Pairing of 28 active protons in the orbits above ²⁰⁸Pb: quasi-spin bounds

Above a frozen core, the model keeps six levels (h9/2, f7/2, i13/2, f5/2, p3/2, p1/2) at ε = 0, 0.9, 1.6, 2.8, 3.1, 3.6 MeV, with room for 5, 4, 7, 3, 2, 1 time-reversed pairs. Of the 28 protons, two in f7/2 stay unpaired (seniority 2), and their fixed energy 1.8 is left out. With p_j pairs in level j, and S₊ = Σ S_j₊ creating a pair in any state,
H = 1.8 p₂ + 3.2 p₃ + 5.6 p₄ + 6.2 p₅ + 7.2 p₆ − G S₊S₋, G = 1 MeV.
Bound the lowest energy E in this sector.

Bounds are rounded outwards (lower ones down, upper ones up), and the terms that go into them to the safe side. Gaps come from the printed numbers, unless stated otherwise.

Blocking leaves Ω = 5, 2, 7, 3, 2, 1 places for 13 pairs. The levels are quasi-spins 5/2, 1, 7/2, 3/2, 1, 1/2, with S_j₊S_j₋ = p_j(Ω_j − p_j + 1). The Fermi sea p = (5, 2, 6, 0, 0, 0) gives E ≤ 22.8 − 1·(5·1 + 2·1 + 6·2) = 3.8. The total quasi-spin is ≤ 10, so its Casimir gives S₊S₋ ≤ 13·8 = 104 and E ≥ 22.8 − 1·104 = −81.2. The state φ that attains 104 fills each level to 13/20, and has energy (13/20)·62.4 − 104 ≤ −63.4.

Pair vibrations (RPA). Close the lowest three levels, with 14 pairs and energy 26. Let b = S_j₋/√Ω_j above and S_j₊/√Ω_j below. Then b†b is at most the number of excitations and [b, b†] ≤ 1, so Bogoliubov's sum of squares for true bosons, if stable, still bounds H from below. Give the bosons the coupling 0.084, and bound the other 0.916 of G by the Casimir. The modes solve
5/z + 2/(z − 1.8) + 7/(z − 3.2) + 3/(5.6 − z) + 2/(6.2 − z) + 1/(7.2 − z) = 1/0.084.
At z = 4.34 the left side is at most 1.153 + 0.788 + 6.141 + 2.381 + 1.076 + 0.350 < 1/0.084, so this chemical potential is stable, and the roots below that are ≤ 0.35, 1.95 and 4.34. Their shifts from the closed levels give the zero-point energy, and the missing pair counts at the chemical potential, so E ≥ 26 − 4.34 − (0.35 − 0) − (1.95 − 1.8) − (4.34 − 3.2) − 0.916·104 ≥ −75.3.

Schur complement. The state φ draws 13 of 20 places without replacement, so its energy variance is (13·7/19)·[300.96/20 − (62.4/20)²] ≤ 25.45. Orthogonal to φ the quasi-spin is ≤ 9, so S₊S₋ ≤ 12·7 and H ≥ 22.8 − 1·84 = −61.2. The lower root of (−63.44 − E)(−61.2 − E) = 25.45 gives E ≥ −67.49.

Two-level pieces. Write H as a sum of five pieces, each with one step of the spectrum and a share of G, so that E is at least the sum of their minima. With q pairs above level k, a piece is tridiagonal in q, for two quasi-spins that Perron–Frobenius makes maximal.
k | piece | quasi-spins | q | lowest ≥
1 | 1.8 q − 0.24 S₊S₋ | 5/2, 15/2 | 8 to 13 | −7.974
2 | 1.4 q − 0.22 S₊S₋ | 7/2, 13/2 | 6 to 13 | −11.518
3 | 2.4 q − 0.38 S₊S₋ | 7, 3 | 0 to 6 | −30.952
4 | 0.6 q − 0.08 S₊S₋ | 17/2, 3/2 | 0 to 3 | −7.298
5 | 1 q − 0.08 S₊S₋ | 19/2, 1/2 | 0 to 1 | −7.827
Piece 1 has diagonal (−2.16, −0.84, 1.44, 4.68, 8.88, 14.04) and off-diagonal −0.24·(√315, √480, √495, √384, √195). Shifted by 7.974, its pivots are 5.81, 4.01, 2.52, 1.36, 0.607, 3.5 > 0.
Piece 4 has diagonal (−5.2, −5.4, −5.28, −4.84) and off-diagonal −0.08·(√195, √288, √231). Shifted by 7.298, its pivots are 2.10, 1.30, 0.604, 0.0086 > 0.
Piece 5 has diagonal (−7.28, −6.76) and off-diagonal −0.08·(√91). Shifted by 7.827, its pivots are 0.547, 0.0023 > 0.
Summing all five, E ≥ −65.57.

Barta. No off-diagonal element of H is positive, so E is at least the least local energy Hψ/ψ of any ψ > 0. With the amplitude Π x_j^p_j on each placement of the 13 pairs, Hψ/ψ = Σ 2ε_j p_j − G[13 + (Σ p_j/x_j)(Σ (Ω_j − p_j) x_j)]. For x = 1, 0.924, 0.863, 0.757, 0.737, 0.703, the five lowest of the 282 fillings p and the highest are
(5, 2, 1, 3, 2, 0): 36 − 1·(13 + 15·5.881) ≥ −65.215
(5, 0, 2, 3, 2, 1): 42.8 − 1·(13 + 15.4167·6.163) ≥ −65.214
(0, 0, 7, 3, 2, 1): 58.8 − 1·(13 + 16.2105·6.848) ≥ −65.210
(5, 2, 0, 3, 2, 1): 40 − 1·(13 + 15.263694·6.041) ≥ −65.208
(5, 1, 1, 3, 2, 1): 41.4 − 1·(13 + 15.3402·6.102) ≥ −65.206
(1, 2, 7, 0, 2, 1): 45.6 − 1·(13 + 15.412·6.271) ≥ −64.049
So E ≥ −65.215.

The projected BCS state (S₁₊ + 0.92 S₂₊ + 0.86 S₃₊ + 0.76 S₄₊ + 0.73 S₅₊ + 0.7 S₆₊)¹³|blocked⟩/13! has a squared norm of about 1709, the t¹³ coefficient of (1 + t)⁵ (1 + 0.8464 t)² (1 + 0.7396 t)⁷ (1 + 0.5776 t)³ (1 + 0.5329 t)² (1 + 0.49 t). It has ⟨p⟩ ≈ 3.60, 1.37, 4.57, 1.77, 1.14, 0.549 and, from unrounded values, Σ 2ε_j⟨p_j⟩ ≤ 38.0322 and ⟨S₊S₋⟩ ≥ 102.7424, so E ≤ 38.0322 − 1·102.7424 ≤ −64.710. Barta's least and greatest local energies Hψ/ψ for a converged ψ > 0 (282 components, 20 ms) give −64.712 ≤ E ≤ −64.711, with ⟨p⟩ ≈ 3.61, 1.37, 4.56, 1.77, 1.15, 0.547. That upper bound is a gain of 68.511 MeV on the sea, of which this projected state misses 0.0015%.

The column G = 1 gives the gap from each lower bound above to −64.711, as a share of that gain. The other two use their own gains, and retuned, unrounded bounds.
method | G = 0.25 | G = 1 | G = 4 | time
Casimir | 154% | 24% | 5.4% | <1 ms
bosons | 82% | 15% | 3.6% | 0.2 s
Schur | 115% | 4.1% | 0.027% | <1 ms
two-level pieces | 27% | 1.3% | 0.067% | 0.1 s
Barta | 16% | 0.74% | 0.039% | 40 ms